Frenkel–Kontorova chain in the potential 0.3(1 − cos x) + 0.4(1 − cos 3x)

An infinite classical chain has atoms at real positions xᵢ, measured as phases of the substrate (radians in H), and H = Σ [W(xᵢ₊₁ − xᵢ) + V(xᵢ)], with W(d) = (d − a)²/2 and V(x) = 0.3(1 − cos x) + 0.4(1 − cos 3x). Bound the least energy per site, E₀, over all configurations and mean spacings, for a = 50°, 75°, 100°, 115°, 145° and 155°.

Bounds are rounded outwards (lower ones down, upper ones up). Gaps come from the printed bounds.

Give the link from x to y the energy W(y − x) + (V(x) + V(y))/2 + u(y) − u(x). For any bounded u the last two terms telescope, so the cheapest link bounds E₀ from below. The symmetry (x, y) → (−y, −x) allows an odd u, so take u = Σ bₘ sin mx, with m = 1 to n. A linear program chooses the bₘ, and interval arithmetic on a refined grid, with a bound on the curvature between its points, proves each minimum. By periodicity only |y − x − a| ≤ π matters.

For a = 50°, the trial state, from a search of periodic ones, has every x = 0°. It gives E₀ ≤ 0.38078, while states with mean steps of 51.4° and 60° lie 37% and 46% higher (such comparisons use unrounded energies, and omit rivals with periods over 7 sites, which can lie closer or slightly lower). With u = 0 a cheapest link runs from about −13° to 13°, and changes sin x by 0.45, which a chain cannot do on average. Percentages are relative to the upper bound.

n | bₘ | lower bound | gap
0 | – | 0.184 | 52%
1 | 0.39 | 0.3180 | 16%
2 | 0.5265, 0.1321 | 0.37906 | 0.45%
3 | 0.5370, 0.1471, 0.0110 | 0.38074 | 0.011%

For a = 75°, the trial state takes x = 19.1°, 120.6°, 239.4°, 340.9° and repeats 360° further on, a mean step of 90°. It gives E₀ ≤ 0.50476, while states with mean steps of 72° and 102.9° lie 7.1% and 8.4% higher. With u = 0 a cheapest link runs from about 10° to 103°, and changes sin x by 0.80. A step is skipped if the linear program's unrounded optimum gains under 0.1% on the step before.

n | bₘ | lower bound | gap
0 | – | 0.336 | 33%
1 | 0.13 | 0.4360 | 14%
2 | – | gains under 0.1% | –
3 | 0.217, 0.075, −0.083 | 0.49837 | 1.3%
5 | not listed | 0.50273 | 0.40%
8 | not listed | 0.50465 | 0.022%

For a = 100°, the trial state takes x = 0°, 117.7°, 242.3° and repeats 360° further on, a mean step of 120°. It gives E₀ ≤ 0.35744, while states with mean steps of 102.9° and 90° lie 20% and 36% higher. With u = 0 a cheapest link runs from about 4° to 111°, and changes sin x by 0.86.

n | bₘ | lower bound | gap
0 | – | 0.237 | 34%
1 | 0.103 | 0.3239 | 9.4%
2 | – | gains under 0.1% | –
3 | 0.0705, −0.0146, −0.1172 | 0.35740 | 0.011%

For a = 115°, the trial state takes x = 117.7°, 242.3°, 360° and repeats 360° further on, a mean step of 120°. It gives E₀ ≤ 0.30032, while states with mean steps of 102.9° and 90° lie 50% and 88% higher. With u = 0 a cheapest link runs from about 0° to 115°, and changes sin x by 0.91.

n | bₘ | lower bound | gap
0 | – | 0.2201 | 27%
1 | 0.089 | 0.29765 | 0.89%
2 | 0.0756, −0.0136 | 0.29814 | 0.73%
3 | 0.0701, −0.0151, −0.0296 | 0.30028 | 0.013%

For a = 145°, the trial state takes x = 117.7°, 242.3°, 360° and repeats 360° further on, a mean step of 120°. It gives E₀ ≤ 0.39171, while states with mean steps of 144° and 154.3° lie 25% and 37% higher. With u = 0 a cheapest link runs from about −124° to 7°, and changes sin x by 0.95.

n | bₘ | lower bound | gap
0 | – | 0.282 | 28%
1 | 0.063 | 0.3408 | 13%
2 | 0.048, −0.020 | 0.3418 | 13%
3 | 0.0690, −0.0159, 0.1430 | 0.39167 | 0.010%

For a = 155°, the trial state takes x = 117.7°, 242.3°, 360° and repeats 360° further on, a mean step of 120°. It gives E₀ ≤ 0.48309, while states with mean steps of 144° and 154.3° lie 5.4% and 8.5% higher. With u = 0 a cheapest link runs from about −127° to 10°, and changes sin x by 0.97.

n | bₘ | lower bound | gap
0 | – | 0.331 | 31%
1 | 0.054 | 0.3834 | 21%
2 | 0.0401, −0.0222 | 0.3846 | 20%
3 | 0.04, −0.04, 0.13 | 0.4687 | 3.0%
5 | not listed | 0.47626 | 1.4%
8 | not listed | 0.48295 | 0.029%

The lower bounds took 7 s.